Young-diagram inequalities for the SU(5) ladder with columnar dimerization

For each n ∈ ℤ, the sites aₙ, bₙ, cₙ and dₙ have five states (colours), P swaps two sites, and

H = Σₙ [4 [P(aₙ, cₙ) + P(bₙ, dₙ)] + P(cₙ, aₙ₊₁) + P(dₙ, bₙ₊₁) + 8 [P(aₙ, bₙ) + P(cₙ, dₙ)]].

Bound the ground-state energy per cell, e, in exact rationals.

Bounds and percentage ranges are rounded outwards (lower ends down, upper ends up). The gap and percentages come from the printed bounds.

Averaged over n, let x = ⟨P(aₙ, cₙ) + P(bₙ, dₙ)⟩/2, y = ⟨P(cₙ, aₙ₊₁) + P(dₙ, bₙ₊₁)⟩/2 and z = ⟨P(aₙ, bₙ) + P(cₙ, dₙ)⟩/2, so that e = 8x + 2y + 16z. A block here is two groups of sites, with one coupling inside each and one between them. The sum P(A) of all swaps in a group equals Σ(column − row) over the boxes of its Young diagram, which has at most five rows and is written by row lengths. The swaps across are P(A; B) = P(A ∪ B) − P(A) − P(B), and α⊗β → γ gives the diagrams of A, B and A ∪ B. A block's lowest level, averaged over its images under the lattice's symmetries, is a linear inequality on the means, and a linear program combines these.

Single bonds give x ≥ −1, y ≥ −1 and z ≥ −1, so e ≥ −8 − 2 − 16 = −26. Such blocks of three, four, five or six gain nothing in x, y and z alone.

Bring in the uncoupled p = ⟨P(aₙ, dₙ) + P(bₙ, cₙ)⟩/2 and q = ⟨P(aₙ, bₙ₊₁) + P(bₙ, aₙ₊₁) + P(cₙ, dₙ₊₁) + P(dₙ, cₙ₊₁)⟩/4, which must cancel in the end:
- P(a₁, d₁, a₂; b₁, c₁, b₂) is least for [111]⊗[21] → [21111], at −9 + 3 − 0 = −6, tied with [21]⊗[111] → [21111], so 2x + 2y + 3z + 2q ≥ −6.
- 2P(b₁, c₁; a₁) − P(b₁, c₁) is least for [11]⊗[1] → [111], at 2(−3 + 1) − (−1) = −3, tied with [2]⊗[1] → [21], so 2x + 2z − p ≥ −3.
- 2P(b₁, a₂; c₁) − P(b₁, a₂) is least for [11]⊗[1] → [111], at 2(−3 + 1) − (−1) = −3, tied with [2]⊗[1] → [21], so 2y + 2p − q ≥ −3.
Then e = (14/3)x + (1/3)(2x + 2y + 3z + 2q) + (4/3)(2x + 2z − p) + (2/3)(2y + 2p − q) + (37/3)z ≥ −14/3 − 2 − 4 − 2 − 37/3 = −25. An optimal point is x = −1, y = −1/2, z = −1, p = −1, q = 0.

Bring in the uncoupled r = ⟨P(aₙ, aₙ₊₁) + P(bₙ, bₙ₊₁) + P(cₙ, cₙ₊₁) + P(dₙ, dₙ₊₁)⟩/4, which must cancel in the end:
- 3P(a₁, b₁, a₂; c₁) − P(a₁, b₁, a₂) is least for [111]⊗[1] → [1111], at 3(−6 + 3) − (−3) = −6, tied with [21]⊗[1] → [211] and [3]⊗[1] → [31], so 3x + 3y − z + 3p − q − r ≥ −6.
- P(a₁, c₁, b₂; b₁, d₁, a₂) is least for [111]⊗[21] → [21111], at −9 + 3 − 0 = −6, tied with [21]⊗[111] → [21111], so 2y + 3z + 2p + 2r ≥ −6.
Then e = (16/5)x + (2/5)(3x + 3y − z + 3p − q − r) + (1/5)(2x + 2y + 3z + 2q) + (8/5)(2x + 2z − p) + (1/5)(2y + 3z + 2p + 2r) + 12z ≥ −16/5 − 12/5 − 6/5 − 24/5 − 6/5 − 12 = −124/5 = −24.8. An optimal point is x = −1, y = −2/5, z = −1, p = −1, q = −1/10, r = −1/10.

All two-group blocks of up to six among seven consecutive sites (ordered a₁, b₁, c₁, d₁, a₂, …), with 11 unknowns, stay at −124/5. The uncoupled p, q and r were picked with hindsight, by trying subsets of the means in this program's certificate.

From above, take products of antisymmetrized blocks. A swap is −1 inside one, and between blocks its mean is the chance of equal colours. Periods of 1, 2 and 3 cells were searched.
- Single sites, repeated every cell: give colour 1 to a₁, d₁ and colour 2 to b₁, c₁. Then x = 0, y = 0 and z = 0, so e ≤ 0.
- Pairs, repeated every cell: antisymmetrize a₁b₁ in colours {1, 2} and c₁d₁ in colours {3, 4}. Then x = 0, y = 0 and z = −1, so e ≤ −16.
- Up to five sites, repeated every two cells: antisymmetrize a₁b₁c₁d₁ in colours {1, 2, 3, 4} and a₂b₂c₂d₂ in colours {1, 2, 3, 5}. Then x = −1, y = 3/16 and z = −1, so e ≤ −189/8 = −23.625.

Numerically, weighted clusters of 7 sites certify e ≥ −24.217 (0.1 s for the best cluster tried), and a matrix-product state of bond dimension 32 certifies e ≤ −23.775 (20 s). The gap between the rational bounds −124/5 and −189/8 is 1.175, about 4.1% of the best upper bound's depth below the infinite-temperature energy of 5.2. By the numerical bounds, the rational lower bound's own error is 49 to 88% of that gap.

The matrix-product state has x = −0.9920, y = 0.0704, z = −0.9987, p = −0.9920, q = 0.1676 and r = 0.1673 (uncertified). Its excess over −124/5, which includes its own error, is the sum of each inequality's slack times its multiplier:

inequality | slack | multiplier | product
x ≥ −1 | 0.0080 | 16/5 | 0.0256
3x + 3y − z + 3p − q − r ≥ −6 | 0.9230 | 2/5 | 0.3692
2x + 2y + 3z + 2q ≥ −6 | 1.4959 | 1/5 | 0.2992
2x + 2z − p ≥ −3 | 0.0106 | 8/5 | 0.0170
2y + 3z + 2p + 2r ≥ −6 | 1.4953 | 1/5 | 0.2991
z ≥ −1 | 0.0013 | 12 | 0.0156

These products, from the rounded means, add up to 1.0257.